Overlapping pair projectors on a tetrahedron

Each site has d states, and Pᵢⱼ projects two sites on the pair state (i,j) = Σₖ|kk⟩/√d. Enclose the lowest eigenvalue E₀ of
  (a) H = −3P₁₂ − 3P₁₃ − 4P₁₄ − 3P₂₃ − 4P₂₄ − 4P₃₄, with d = 4
  (b) H = −P₁₂ − P₁₃ − P₁₄ − P₂₃ − P₂₄ − P₃₄, with d = 4
  (c) H = −2P₁₂ − 4P₁₃ − 2P₁₄ − P₂₃ − 2P₂₄ − 4P₃₄, with d = 4
  (d) H = −P₁₂ − P₁₃ − P₁₄ − P₂₃ − P₂₄ − P₃₄, with d = 5

Bounds, including intermediate ones, are rounded outwards (lower ones down, upper ones up). Percentages come from the rounded numbers as printed.

(a) Giving each term its own lowest eigenvalue, E₀ ≥ −21. Two projectors that share a site obey PP′P = P/d², so their ranges overlap by 1/d. Divide each bond's coupling into weights w for its two ends. Around one site, Σ wP is then at most the top eigenvalue of the Gram matrix with diagonal w and other entries √(ww′)/d. That matrix is diagonal plus rank one, so a number λ, no less than any w, is at least that eigenvalue if Σ w/(dλ − (d − 1)w) ≤ 1. Split −H into the left sides of
  (3/2)P₁₂ + (3/2)P₁₃ + (3/2)P₁₄ ≤ 2.25, as 1.5/4.5 + 1.5/4.5 + 1.5/4.5 = 1
  (3/2)P₁₂ + (3/2)P₂₃ + (3/2)P₂₄ ≤ 2.25, as 1.5/4.5 + 1.5/4.5 + 1.5/4.5 = 1
  (3/2)P₁₃ + (3/2)P₂₃ + (3/2)P₃₄ ≤ 2.25, as 1.5/4.5 + 1.5/4.5 + 1.5/4.5 = 1
  (5/2)P₁₄ + (5/2)P₂₄ + (5/2)P₃₄ ≤ 3.75, as 2.5/7.5 + 2.5/7.5 + 2.5/7.5 = 1
So E₀ ≥ −21/2 = −10.5.

For an upper bound, take a + b + c with a = (1,2)(3,4), b = (1,3)(2,4), c = (1,4)(2,3). Two such products, drawn together, form loops, and overlap by d^(loops − pairs). Pᵢⱼ multiplies that by 1 if i and j are an odd number of steps apart on a loop, by 1/d if an even number, and by 1/d² if on different loops. So
  ⟨a|H|a⟩ = −(7 + 14/16) = −63/8
  ⟨a|b⟩ = 1/4, ⟨a|H|b⟩ = −(1/4)(14 + 7/4) = −63/16
  ⟨a|c⟩ = 1/4, ⟨a|H|c⟩ = −(1/4)(14 + 7/4) = −63/16
  ⟨b|H|b⟩ = −(7 + 14/16) = −63/8
  ⟨b|c⟩ = 1/4, ⟨b|H|c⟩ = −(1/4)(14 + 7/4) = −63/16
  ⟨c|H|c⟩ = −(7 + 14/16) = −63/8
and ⟨H⟩ = [−63/8 + 2·(−63/16) + 2·(−63/16) − 63/8 + 2·(−63/16) − 63/8]/[1 + 2·(1/4) + 2·(1/4) + 1 + 2·(1/4) + 1] = −21/2 = −10.5. The bounds meet, so E₀ = −21/2 = −10.5.

(b) Term by term, E₀ ≥ −6. Split −H into the left sides of
  (1/2)P₁₂ + (1/2)P₁₃ + (1/2)P₁₄ ≤ 0.75, as 0.5/1.5 + 0.5/1.5 + 0.5/1.5 = 1
  (1/2)P₁₂ + (1/2)P₂₃ + (1/2)P₂₄ ≤ 0.75, as 0.5/1.5 + 0.5/1.5 + 0.5/1.5 = 1
  (1/2)P₁₃ + (1/2)P₂₃ + (1/2)P₃₄ ≤ 0.75, as 0.5/1.5 + 0.5/1.5 + 0.5/1.5 = 1
  (1/2)P₁₄ + (1/2)P₂₄ + (1/2)P₃₄ ≤ 0.75, as 0.5/1.5 + 0.5/1.5 + 0.5/1.5 = 1
So E₀ ≥ −3.

For an upper bound, take a + b + c with a = (1,2)(3,4), b = (1,3)(2,4), c = (1,4)(2,3). So
  ⟨a|H|a⟩ = −(2 + 4/16) = −9/4
  ⟨a|b⟩ = 1/4, ⟨a|H|b⟩ = −(1/4)(4 + 2/4) = −9/8
  ⟨a|c⟩ = 1/4, ⟨a|H|c⟩ = −(1/4)(4 + 2/4) = −9/8
  ⟨b|H|b⟩ = −(2 + 4/16) = −9/4
  ⟨b|c⟩ = 1/4, ⟨b|H|c⟩ = −(1/4)(4 + 2/4) = −9/8
  ⟨c|H|c⟩ = −(2 + 4/16) = −9/4
and ⟨H⟩ = [−9/4 + 2·(−9/8) + 2·(−9/8) − 9/4 + 2·(−9/8) − 9/4]/[1 + 2·(1/4) + 2·(1/4) + 1 + 2·(1/4) + 1] = −3. The bounds meet, so E₀ = −3.

(c) Term by term, E₀ ≥ −15. Split −H into the left sides of
  2P₁₂ + 2P₁₃ + P₁₄ ≤ 2.66, as 2/4.64 + 2/4.64 + 1/7.64 ≤ 0.9930
  2P₁₃ + P₂₃ + 2P₃₄ ≤ 2.66, as 2/4.64 + 1/7.64 + 2/4.64 ≤ 0.9930
  P₁₄ + 2P₂₄ + 2P₃₄ ≤ 2.66, as 1/7.64 + 2/4.64 + 2/4.64 ≤ 0.9930
So E₀ ≥ −7.98.

For an upper bound, take 2a + 2b + c with a = (1,2)(3,4), b = (1,3)(2,4), c = (1,4)(2,3). So
  ⟨a|H|a⟩ = −(6 + 9/16) = −105/16
  ⟨a|b⟩ = 1/4, ⟨a|H|b⟩ = −(1/4)(12 + 3/4) = −51/16
  ⟨a|c⟩ = 1/4, ⟨a|H|c⟩ = −(1/4)(9 + 6/4) = −21/8
  ⟨b|H|b⟩ = −(6 + 9/16) = −105/16
  ⟨b|c⟩ = 1/4, ⟨b|H|c⟩ = −(1/4)(9 + 6/4) = −21/8
  ⟨c|H|c⟩ = −(3 + 12/16) = −15/4
and ⟨H⟩ = [4·(−105/16) + 8·(−51/16) + 4·(−21/8) + 4·(−105/16) + 4·(−21/8) − 15/4]/[4 + 8·(1/4) + 4·(1/4) + 4 + 4·(1/4) + 1] = −411/52 ≤ −7.9038.

Hence −7.98 ≤ E₀ ≤ −7.9038, a gap of 1.1% of the trial energy's depth below the spectrum's mean (at −15/16). Numerically (uncertified) E₀ ≈ −7.9542, so the upper bound has 66% of the slack.

(d) Term by term, E₀ ≥ −6. Split −H into the left sides of
  (1/2)P₁₂ + (1/2)P₁₃ + (1/2)P₁₄ ≤ 0.7, as 0.5/1.5 + 0.5/1.5 + 0.5/1.5 = 1
  (1/2)P₁₂ + (1/2)P₂₃ + (1/2)P₂₄ ≤ 0.7, as 0.5/1.5 + 0.5/1.5 + 0.5/1.5 = 1
  (1/2)P₁₃ + (1/2)P₂₃ + (1/2)P₃₄ ≤ 0.7, as 0.5/1.5 + 0.5/1.5 + 0.5/1.5 = 1
  (1/2)P₁₄ + (1/2)P₂₄ + (1/2)P₃₄ ≤ 0.7, as 0.5/1.5 + 0.5/1.5 + 0.5/1.5 = 1
So E₀ ≥ −14/5 = −2.8.

For an upper bound, take a + b + c with a = (1,2)(3,4), b = (1,3)(2,4), c = (1,4)(2,3). So
  ⟨a|H|a⟩ = −(2 + 4/25) = −54/25
  ⟨a|b⟩ = 1/5, ⟨a|H|b⟩ = −(1/5)(4 + 2/5) = −22/25
  ⟨a|c⟩ = 1/5, ⟨a|H|c⟩ = −(1/5)(4 + 2/5) = −22/25
  ⟨b|H|b⟩ = −(2 + 4/25) = −54/25
  ⟨b|c⟩ = 1/5, ⟨b|H|c⟩ = −(1/5)(4 + 2/5) = −22/25
  ⟨c|H|c⟩ = −(2 + 4/25) = −54/25
and ⟨H⟩ = [−54/25 + 2·(−22/25) + 2·(−22/25) − 54/25 + 2·(−22/25) − 54/25]/[1 + 2·(1/5) + 2·(1/5) + 1 + 2·(1/5) + 1] = −14/5 = −2.8. The bounds meet, so E₀ = −14/5 = −2.8.